A ground-state bootstrap for the compass chain in a field

Each cell n ∈ ℤ has two spins ½, with Pauli matrices (Xₙ, Yₙ, Zₙ) and (X′ₙ, Y′ₙ, Z′ₙ), and

H = Σₙ [−XₙX′ₙ − 2 Z′ₙZₙ₊₁ − 0.5 (Zₙ + Z′ₙ)].

Without a trial state, bound ⟨Z′ₙZₙ₊₁⟩ and the energy per cell, e, in every translation-invariant ground state.

Bounds are rounded outwards (lower ones down, upper ones up). Widths and percentages come from the printed bounds.

A ground state is stationary and no local operator A can lower its energy, so ⟨[H, A]⟩ = 0 and ⟨A†[H, A]⟩ ≥ 0. For example,

[H, Xₙ] = 2i(−0.5Yₙ − 2Z′ₙ₋₁Yₙ),
[H, Zₙ] = 2i(YₙX′ₙ),
[H, X′ₙ] = 2i(−0.5Y′ₙ − 2Y′ₙZₙ₊₁),
[H, Z′ₙ] = 2i(XₙY′ₙ).

A semidefinite program over locally translation-invariant density matrices on four spins (ordered 1, 1′, 2, …) gives only ⟨Z′ₙZₙ₊₁⟩ ≥ −1. Each line adds one equation, or the real part of one inequality, rescaled and with its strings translated to the origin. It was picked for its gain and brevity, from up to 12 violated ones tried at that step. Its value at the previous optimum and the program's new bound follow. Any last steps that gained almost nothing are left out.
- A = 2X′₁ + iY′₁Z₂: ⟨4Z₁ − 5Z′₁ − 4X₁X′₁ − 20Z′₁Z₂⟩ ≤ −16 (was 20.00), and now ⟨Z′ₙZₙ₊₁⟩ ≥ 0.575.
- A = Y₁X′₁: ⟨2Z₁ − X₁X′₁ + Y₁Y′₁ + 4Y₁Y′₁Z₂ − 4Z′₁X₂X′₂⟩ = 0 (was −3.81), and now ⟨Z′ₙZₙ₊₁⟩ ≥ 0.605.
- A = Y₂ − iZ′₁X₂: ⟨Z₁ − Z′₁ + 2X₁X′₁ + 4Z′₁Z₂⟩ ≥ 4 (was 3.08), and now ⟨Z′ₙZₙ₊₁⟩ ≥ 0.638.
- A = 2X′₁X₂ + iX′₁Y₂ + iY′₁X₂: ⟨2Z₁ + 2Z′₁ + X₁X′₁ − 2Z′₁Z₂⟩ ≥ 2 (was −0.33), and now ⟨Z′ₙZₙ₊₁⟩ ≥ 0.742.

Starting afresh from ⟨Z′ₙZₙ₊₁⟩ ≤ 1:
- A = 2X′₁X₂ + iX′₁Y₂ + iY′₁X₂: ⟨2Z₁ + 2Z′₁ + X₁X′₁ − 2Z′₁Z₂⟩ ≥ 2 (was −2.00), and still ⟨Z′ₙZₙ₊₁⟩ ≤ 1.
- A = X₁Y′₁: ⟨2Z′₁ − X₁X′₁ + Y₁Y′₁ − 4X₁X′₁Z₂ + 4Z′₁Y₂Y′₂⟩ = 0 (was 2.00), and now ⟨Z′ₙZₙ₊₁⟩ ≤ 0.969.
- A = Z′₁ + Z₂ − Z′₁Z₂: ⟨2X₁X′₁ − X₁X′₁Z₂ − Z′₁X₂X′₂⟩ ≥ 0 (was −0.10), and now ⟨Z′ₙZₙ₊₁⟩ ≤ 0.965.

Starting afresh from e ≤ 2.250:
- A = 2Z₁ − iX₁Y′₁ − 2iY₁X′₁: ⟨9Z₁ + 9Z′₁ + 18X₁X′₁ − 8Y₁Y′₁ − 8Z₁Z′₁ + 40Z′₁Z₂ + 16Z₁Z₂ + 16Z′₁Z′₂⟩ ≥ 16 (was −83.69), and now e ≤ 1.073.
- A = 2Z₁ + iX₁Y′₁ − 2iY₁X′₁: ⟨Z₁ + Z′₁ + 18X₁X′₁ + 8Y₁Y′₁ + 8Z₁Z′₁ + 40Z′₁Z₂ − 16Z₁Z₂ − 16Z′₁Z′₂⟩ ≥ 16 (was −62.20), and now e ≤ −0.392.
- A = 2X′₁X₂ + iX′₁Y₂ + iY′₁X₂: ⟨2Z₁ + 2Z′₁ + X₁X′₁ − 2Z′₁Z₂⟩ ≥ 2 (was −4.87), and now e ≤ −1.004.

The state may be averaged over complex conjugation and over the Pauli strings that commute with H, which settles many equations. With the remaining ones that fit the window (for single strings A within it), and the inequalities of all A on k adjacent spins, the bounds are as follows. Where a smaller program happened to certify slightly more, the tables keep its bound. Widths are those of e, relative to the estimate |e| ≈ 3.10032 from the trial state below.

spins | k | equations | ⟨Z′ₙZₙ₊₁⟩ | e | width / |e| | time
3 | 1 | 0 | 0.054 to 1 | −3.142 to 0.126 | 105% | 0.05 s
4 | 2 | 2 | 0.924 to 0.9604 | −3.103 to −3.022 | 2.6% | 0.1 s
5 | 3 | 10 | 0.95930 to 0.95990 | −3.1005 to −3.0992 | 0.042% | 0.3 s
6 | 4 | 40 | 0.95937 to 0.96032 (unconverged) | −3.1012 to −3.0994 (unconverged) | 0.058% | 5 s
7 | 4 | 104 | 0.95980 to 0.95985 | −3.10038 to −3.10028 | 0.0032% | 11 s

A matrix-product state of bond dimension 4 has ⟨Z′ₙZₙ₊₁⟩ = 0.95985 and proves e ≤ −3.10032. On seven spins:

conditions | ⟨Z′ₙZₙ₊₁⟩
equations only | −0.948 to 0.95985
equations, k = 1 | 0.058 to 0.95985
equations, k = 2 | 0.949 to 0.95985
equations, k = 3 | 0.95955 to 0.95985
equations, k = 4 | 0.95980 to 0.95985
e ≤ −3.10032 only | 0.9592 to 0.9605
equations, k = 4, e ≤ −3.10032 | 0.95981 to 0.95985

Without a trial state, the best bounds are 0.95980 ≤ ⟨Z′ₙZₙ₊₁⟩ ≤ 0.95985 and −3.10038 ≤ e ≤ −3.10028. They come from the first table's row for seven spins. The programs' certificates are not printed.